Is Seidl's plan optimal for three particles with a Gaussian repulsion?

On a continuous line, the unit cells from x = 0 to 8 have constant densities ρ = A 0.2, B 0.5, C 0.4, D 0.5, E 0.2, F 0.2, G 0.7, H 0.3. Pairs at distance d repel with w = exp(−d²/9). V is the least mean repulsion of any plan, a joint distribution of the 3 positions with density ρ.

Bounds on V are rounded outwards (lower ones down, upper ones up), and percentages come from the printed numbers. Numbers after “at least” are rounded down, and those after “within” up, as is the constant κ.

With ∫xρ = 12.4 and ∫x²ρ = 66.600, the mean d² of a pair is at most (66.600 − 153.76/3) ≈ 15.35, which would need a fixed centre of mass. As w is falling and convex in d², V ≥ 0.545.

The running totals of ρ are 0.2, 0.7, 1.1, 1.6, 1.8, 2, 2.7, 3. Seidl's plan puts particles where they reach t, t + 1 and t + 2, for t uniform in (0, 1), moving linearly through
t | positions | repulsion, at the unrounded positions
0 | 0, 2.75, 6 | 0.759
0.1 | 0.5, 3, 6.14 | 0.862
0.2 | 1, 3.2, 6.29 | 0.976
0.6 | 1.8, 4, 6.86 | 1.046
0.7 | 2, 4.5, 7 | 1.061
0.8 | 2.25, 5, 7.33 | 1.034
1 | 2.75, 6, 8 | 0.997
Integrating over t gives V ≤ 0.989788. The plan would be optimal if w were convex in d, but w is concave below d ≈ 2.12. The tangent at d = 3.37 stays under w down to 0, and using it on that stretch makes w convex and gives V ≥ 0.933609. The two differ because neighbours come within 2.00.

A plan on cell centres becomes a continuous one, with the same distances, when all particles slide together across their cells. This one gives V ≤ 1.003:
probability | cells | d | repulsion, rounded
0.2 | ADG | 3, 6, 3 | 0.368 + 0.018 + 0.368 = 0.754
0.3 | BDG | 2, 5, 3 | 0.641 + 0.062 + 0.368 = 1.071
0.1 | BEG | 3, 5, 2 | 0.368 + 0.062 + 0.641 = 1.071
0.1 | BEH | 3, 6, 3 | 0.368 + 0.018 + 0.368 = 0.754
0.1 | CCG | 0, 4, 4 | 1.000 + 0.169 + 0.169 = 1.338
0.2 | CFH | 3, 5, 2 | 0.368 + 0.062 + 0.641 = 1.071

For a lower bound, take any plan and round each coordinate up or down at random, independently and without bias, to a mesh of spacing h. That adds a variance of h²/6 on average, so if w″ ≤ κ the repulsion rises by at most κh²/6 for each pair, or κh²/2 in all. Here w″ peaks at d² = 13.5, and κ = 0.0992 suffices. Whatever the plan, each cell's weight goes equally to its ends, giving node occupations m. So for any potential u on the nodes, the rounded plan costs at least the mesh bound, Σmu + min(repulsion − Σu), minimized over all their configurations. For h = 1, with an optimal u rounded:
x = 0, 1, 2, 3, 4, 5, 6, 7, 8: m = 0.1, 0.35, 0.45, 0.45, 0.35, 0.2, 0.45, 0.5, 0.15; u = 0, 0.317, 0.634, 0.846, 0.792, 0.792, 0.796, 0.534, 0.216
Rounded down, Σmu is 1.8701 and the minimum is −0.8890, with particles at 1, 4 and 7.

Finer meshes, with upper bounds from sliding plans across cells of side h (the best of which stands for V in gap/V), give
h | nodes | mesh bound | κh²/2, rounded up | V ≥ | V ≤ | gap/V | time
1 | 9 | 0.981 | 0.050 | 0.931 | 1.003 | 7.3% | 0.01 s
1/2 | 17 | 0.9828 | 0.0124 | 0.9704 | 0.9898 | 2.0% | 0.01 s
1/4 | 33 | 0.9836 | 0.0031 | 0.9805 | 0.9855 | 0.51% | 0.02 s
1/8 | 65 | 0.98364 | 0.00078 | 0.98286 | 0.98421 | 0.14% | 0.07 s
1/16 | 129 | 0.98367 | 0.00020 | 0.98347 | 0.98384 | 0.038% | 0.3 s
1/32 | 257 | 0.983698 | 0.000049 | 0.983649 | 0.983734 | 0.0086% | 2 s

In the finest mesh plan, particles come as close as 0.031, and the centre of mass has variance 0.38, against 0.51 in Seidl's. A particle's mean distance to its nearest neighbour, by its cell, is (uncertified)
cell | A | B | C | D | E | F | G | H
Seidl's plan | 2.49 | 2.23 | 2.81 | 2.23 | 2.38 | 2.17 | 2.98 | 2.25
mesh plan | 2.67 | 2.54 | 1.82 | 2.48 | 2.56 | 1.78 | 2.86 | 2.53

The best of these bounds are 0.983649 ≤ V ≤ 0.983734, so Seidl's plan is too high by at least 0.61%. Changing the range in w = exp(−d²/s), and taking the better of the mesh h = 1/16 and the bounds from Seidl's plan:
s | V ≥ | V ≤ | Seidl's plan | which is
1 | 0.006705 | 0.006706 | 0.006706 | optimal, as the tangent at d = 1.13 leaves w unchanged at all its distances
4 | 0.39073 | 0.39106 | 0.39106 | within 0.085%, but not proved optimal
25 | 1.7946 | 1.7949 | 1.8512 | too high by at least 3.1%
81 | 2.5079 | 2.5081 | 2.5477 | too high by at least 1.5%